Magnetization curves of an Ising model on the layered tetragonal lattice, with J₁, J₂, J₃, J₄ and J₅

The infinite layered tetragonal lattice consists of the integer points (x, y, z), with metric R² = 2x² + 2y² + 3z². Each site has a spin σ = ±1, and H = Σ J σᵢσⱼ, counting each pair once, with couplings labelled by symmetry class.

class | R² | example | pairs per site
1 | 2 | (0,0,0) to (1,0,0) | 2
2 | 3 | (0,0,0) to (0,0,1) | 1
3 | 4 | (0,0,0) to (1,1,0) | 2
4 | 5 | (0,0,0) to (1,0,1) | 4
5 | 7 | (0,0,0) to (1,1,1) | 4

Bound the least energy per site E₀ at each magnetization M from 0 to 1, for (J₁, J₂, J₃, J₄, J₅) = (4, 2, 1, 1, 1), (3, 3, 3, 1, 1), (3, 1, 2, 1, 1), (4, 2, 1, 2, 1) and (10, 7, 3, 4, 4).

With spatial averages M = ⟨σ⟩ and C = ⟨σᵢσⱼ⟩, the energy per site is E = 2J₁C₁ + J₂C₂ + 2J₃C₃ + 4J₄C₄ + 4J₅C₅. An inequality that holds in every state of a small cluster can be averaged over all the cluster's symmetry images. That makes it a linear constraint on these moments in any configuration, periodic or not. Below, a, b, c, … are the values on a cluster's sites, in order, and brackets give the classes of their pairs. Coexisting domains of two structures attain the chord between their points (M, E). Kanamori's method proves a chord to be E₀ by writing E minus the chord as a sum of nonnegative terms.

For (4, 2, 1, 1, 1), E = 8C₁ + 2C₂ + 2C₃ + 4C₄ + 4C₅. A search of periodic cells suggests these structures, with moments (M, C₁, C₂, C₃, C₄, C₅):
I: σ = −1 only where x + y + z ≡ 0 mod 2 (2-site cell); (0, −1, −1, 1, 1, −1); E = −8
II: σ = −1 only at (0,0,0), (0,1,1), (0,0,2), with periods (2,0,0), (0,2,0), (1,1,2) (8-site cell); (1/4, −1/2, −1/2, 1/2, 1/2, −1/2); E = −4
III: σ = −1 only at (0,0,0), with periods (1,0,1), (1,0,−1), (0,2,0) (4-site cell); (1/2, 0, 0, 0, 1/2, 0); E = 2
IV: σ = −1 only at (0,0,0), with periods (2,0,0), (0,2,0), (1,1,2) (8-site cell); (3/4, 1/2, 1/2, 1/2, 1/2, 1/2); E = 10
V: σ = +1 everywhere; (1, 1, 1, 1, 1, 1); E = 20

On the pair a (0,0,0), b (0,0,1) [in class 2], L₁ = ⟨(1−a)(1−b)⟩ = 1 − 2M + C₂ ≥ 0.
On the rectangle a (0,0,0), b (0,1,0), c (1,0,1), d (1,1,1) [ab, cd in class 1; ac, bd in 4; ad, bc in 5], ⟨(a+b+c+d−1)²⟩ = 5 − 8M + 4C₁ + 4C₄ + 4C₅ ≥ 1, as the sum is odd, so L₂ = 1 − 2M + C₁ + C₄ + C₅ ≥ 0.
On the square a (0,0,0), b (1,0,0), c (0,1,0), d (1,1,0) [ab, ac, bd, cd in 1; ad, bc in 3], ⟨(a+b+c+d−1)²⟩ = 5 − 8M + 8C₁ + 4C₃ ≥ 1, so L₃ = 1 − 2M + 2C₁ + C₃ ≥ 0.
Chord I–II is exact, as E − (16M − 8) = 2L₁ + 4L₂ + 2L₃ ≥ 0.
On (0,0,0), (1,1,1) [in class 5], L₄ = ⟨(1−a)(1−b)⟩ = 1 − 2M + C₅ ≥ 0.
On (0,0,0), (1,0,0) [in class 1], L₅ = ⟨(1−a)(1−b)⟩ = 1 − 2M + C₁ ≥ 0.
On a (0,0,0), b (1,0,0), c (0,1,0), d (1,1,0), e (0,0,1), f (1,0,1), g (0,1,1), k (1,1,1) [ab, ac, bd, cd, ef, eg, fk, gk in 1; ae, bf, cg, dk in 2; ad, bc, ek, fg in 3; af, ag, be, bk, ce, ck, df, dg in 4; ak, bg, cf, de in 5], ⟨(a+b+c+d+e+f+g+k−3)²⟩ = 17 − 48M + 16C₁ + 8C₂ + 8C₃ + 16C₄ + 8C₅ ≥ 1, so L₆ = 2 − 6M + 2C₁ + C₂ + C₃ + 2C₄ + C₅ ≥ 0.
Chord II–III is exact, as E − (24M − 10) = 2L₄ + 4L₅ + 2L₆ ≥ 0.
On the sites of L₆, ⟨(a+b+c+d+e+f+g+k−5)²⟩ = 33 − 80M + 16C₁ + 8C₂ + 8C₃ + 16C₄ + 8C₅ ≥ 1, so L₇ = 4 − 10M + 2C₁ + C₂ + C₃ + 2C₄ + C₅ ≥ 0.
Chord III–IV is exact, as E − (32M − 14) = 2L₄ + 4L₅ + 2L₇ ≥ 0.
On (0,0,0), (1,0,1) [in class 4], L₈ = ⟨(1−a)(1−b)⟩ = 1 − 2M + C₄ ≥ 0.
On (0,0,0), (1,1,0) [in class 3], L₉ = ⟨(1−a)(1−b)⟩ = 1 − 2M + C₃ ≥ 0.
Chord IV–V is exact, as E − (40M − 20) = 2L₁ + 4L₄ + 8L₅ + 4L₈ + 2L₉ ≥ 0.

So in a field, with energy E − hM, M = 0 for 0 < h < 16, M = 1/4 for 16 < h < 24, M = 1/2 for 24 < h < 32, M = 3/4 for 32 < h < 40 and M = 1 for h > 40. A linear program at fixed M also bounds E₀, starting from the range that the one-site moment leaves each term alone (Fréchet's inequalities). The table gives its bound at the M of I, II, III and IV as larger clusters are admitted, and the worst gap there, relative to the 8 by which I beats a random arrangement with the same M, which has E = 0.

M | 0 | 1/4 | 1/2 | 3/4 | gap
each term alone (Fréchet) | −20 | −10 | 0 | 10 | 150%
plus L on ≤ 4 sites | −8 | −4 | 0 | 10 | 25%
plus L on ≤ 8 sites | −8 | −4 | 2 | 10 | 0

For (3, 3, 3, 1, 1), E = 6C₁ + 3C₂ + 6C₃ + 4C₄ + 4C₅. The candidates are:
VI: σ = −1 only where y ≡ 0 mod 2 (2-site cell); (0, 0, 1, −1, 0, −1); E = −7
VII: σ = −1 only at (0,0,0), (1,0,0), (0,0,1), with periods (2,0,0), (0,2,0), (0,0,2) (8-site cell); (1/4, 0, 1/2, −1/2, 0, −1/2); E = −7/2
III: M = 1/2, E = 2
IV: M = 3/4, E = 23/2
V: M = 1, E = 23

On the rectangle a (0,0,0), b (1,1,0), c (0,0,1), d (1,1,1) [ac, bd in 2; ab, cd in 3; ad, bc in 5], ⟨(a+b+c+d−1)²⟩ = 5 − 8M + 4C₂ + 4C₃ + 4C₅ ≥ 1, so L₁₀ = 1 − 2M + C₂ + C₃ + C₅ ≥ 0.
On a (0,0,0), b (1,0,0), c (0,1,0), d (1,1,0), e (0,0,1), f (1,1,1) [ab, ac, bd, cd in 1; ae, df in 2; ad, bc, ef in 3; be, bf, ce, cf in 4; af, de in 5], ⟨(a+b+c+d+e+f−1)²⟩ = 7 − 12M + 8C₁ + 4C₂ + 6C₃ + 8C₄ + 4C₅ ≥ 1, so L₁₁ = 3 − 6M + 4C₁ + 2C₂ + 3C₃ + 4C₄ + 2C₅ ≥ 0.
Chord VI–VII is exact, as E − (14M − 7) = L₃ + L₄ + L₉ + L₁₀ + L₁₁ ≥ 0.
Chord VII–III is exact, as E − (22M − 9) = L₃ + L₄ + 2L₆ + 2L₉ + L₁₀ ≥ 0.
Chord III–IV is exact, as E − (38M − 17) = L₁ + 2L₄ + 2L₅ + 2L₇ + 4L₉ ≥ 0.
Chord IV–V is exact, as E − (46M − 23) = 3L₁ + 4L₄ + 6L₅ + 4L₈ + 6L₉ ≥ 0.
So M = 0 for 0 < h < 14, M = 1/4 for 14 < h < 22, M = 1/2 for 22 < h < 38, M = 3/4 for 38 < h < 46 and M = 1 for h > 46. At M = 0 the linear program's bound, with Fréchet's inequalities always kept, drops from −7 to −9 without L₃, −9 without L₁₀ and −17/2 without L₁₁. No other single L matters there.

For (3, 1, 2, 1, 1), E = 6C₁ + C₂ + 4C₃ + 4C₄ + 4C₅. The candidates are:
VI: M = 0, E = −7
VII: M = 1/4, E = −7/2
VIII: σ = −1 only at (0,0,0), with periods (0,0,1), (2,0,0), (0,2,0) (4-site cell); (1/2, 0, 1, 0, 0, 0); E = 1
IV: M = 3/4, E = 19/2
V: M = 1, E = 19

Chord VI–VII is exact, as E − (14M − 7) = 2L₂ + L₃ + L₄ + (3/2)L₉ + (1/2)L₁₁ ≥ 0.
Chord VII–VIII is exact, as E − (18M − 8) = 2L₂ + L₃ + L₄ + L₆ + 2L₉ ≥ 0.
Chord VIII–IV is exact, as E − (34M − 16) = 3L₄ + 4L₅ + L₇ + 2L₈ + 3L₉ ≥ 0.
Chord IV–V is exact, as E − (38M − 19) = L₁ + 4L₄ + 6L₅ + 4L₈ + 4L₉ ≥ 0.
So M = 0 for 0 < h < 14, M = 1/4 for 14 < h < 18, M = 1/2 for 18 < h < 34, M = 3/4 for 34 < h < 38 and M = 1 for h > 38. At M = 0 the linear program's bound drops from −7 to −9 without L₃ and −15/2 without L₁₁. No other single L matters there.

For (4, 2, 1, 2, 1), E = 8C₁ + 2C₂ + 2C₃ + 8C₄ + 4C₅. The candidates are:
IX: σ = −1 only where x + y ≡ 0 mod 2 (2-site cell); (0, −1, 1, 1, −1, 1); E = −8
X: σ = −1 only at (0,0,0), (0,0,1), (0,0,3), with periods (2,0,0), (0,2,0), (1,1,2) (8-site cell); (1/4, −1/2, 1/2, 1/2, −1/2, 1/2); E = −4
XI: σ = −1 only where 2x + 2y + z ≡ 0 mod 4 (4-site cell); (1/2, 0, 0, 1, 0, 0); E = 2
IV: M = 3/4, E = 12
V: M = 1, E = 24

On the tetrahedron a (0,0,0), b (1,1,0), c (1,0,1), d (0,1,1) [ab, cd in 3; ac, ad, bc, bd in 4], ⟨(a+b+c+d−1)²⟩ = 5 − 8M + 4C₃ + 8C₄ ≥ 1, so L₁₂ = 1 − 2M + C₃ + 2C₄ ≥ 0.
On the rectangle a (0,0,0), b (1,0,0), c (0,0,1), d (1,0,1) [ab, cd in 1; ac, bd in 2; ad, bc in 4], ⟨(a+b+c+d−1)²⟩ = 5 − 8M + 4C₁ + 4C₂ + 4C₄ ≥ 1, so L₁₃ = 1 − 2M + C₁ + C₂ + C₄ ≥ 0.
Chord IX–X is exact, as E − (16M − 8) = 4L₂ + L₃ + L₁₂ + 2L₁₃ ≥ 0.
Chord X–XI is exact, as E − (24M − 10) = 2L₂ + 2L₅ + 2L₆ + 2L₈ ≥ 0.
Chord XI–IV is exact, as E − (40M − 18) = 2L₄ + 4L₅ + 2L₇ + 4L₈ ≥ 0.
Chord IV–V is exact, as E − (48M − 24) = 2L₁ + 4L₄ + 8L₅ + 8L₈ + 2L₉ ≥ 0.
So M = 0 for 0 < h < 16, M = 1/4 for 16 < h < 24, M = 1/2 for 24 < h < 40, M = 3/4 for 40 < h < 48 and M = 1 for h > 48. At M = 0 the linear program's bound drops from −8 to −12 without L₂, −26/3 without L₃, −26/3 without L₁₂ and −10 without L₁₃. No other single L matters there.

For (10, 7, 3, 4, 4), E = 20C₁ + 7C₂ + 6C₃ + 16C₄ + 16C₅. The candidates are:
I: M = 0, E = −21
II: M = 1/4, E = −21/2
XI: M = 1/2, E = 6
IV: M = 3/4, E = 65/2
V: M = 1, E = 65

On a (0,0,0), b (1,0,0), c (0,1,0), d (0,0,1), e (1,0,1), f (0,1,1) [ab, ac, de, df in 1; ad, be, cf in 2; bc, ef in 3; ae, af, bd, cd in 4; bf, ce in 5], ⟨(a+b+c+d+e+f−1)²⟩ = 7 − 12M + 8C₁ + 6C₂ + 4C₃ + 8C₄ + 4C₅ ≥ 1, so L₁₄ = 3 − 6M + 4C₁ + 3C₂ + 2C₃ + 4C₄ + 2C₅ ≥ 0.
Chord I–II is exact, as E − (42M − 21) = 12L₂ + 2L₃ + (10/3)L₁₀ + (8/3)L₁₃ + (1/3)L₁₄ ≥ 0.
Chord II–XI is exact, as E − (66M − 27) = L₁ + 4L₂ + 6L₄ + 4L₅ + 6L₆ ≥ 0.
Chord XI–IV is exact, as E − (106M − 47) = L₁ + 10L₄ + 8L₅ + 6L₇ + 4L₈ ≥ 0.
Chord IV–V is exact, as E − (130M − 65) = 7L₁ + 16L₄ + 20L₅ + 16L₈ + 6L₉ ≥ 0.
So M = 0 for 0 < h < 42, M = 1/4 for 42 < h < 66, M = 1/2 for 66 < h < 106, M = 3/4 for 106 < h < 130 and M = 1 for h > 130. At M = 0 the linear program's bound drops from −21 to −31 without L₂, −193/9 without L₃ and −64/3 without L₁₄. No other single L matters there.

The searches whose results were kept took 0.1 s, with candidate clusters and inequalities already listed.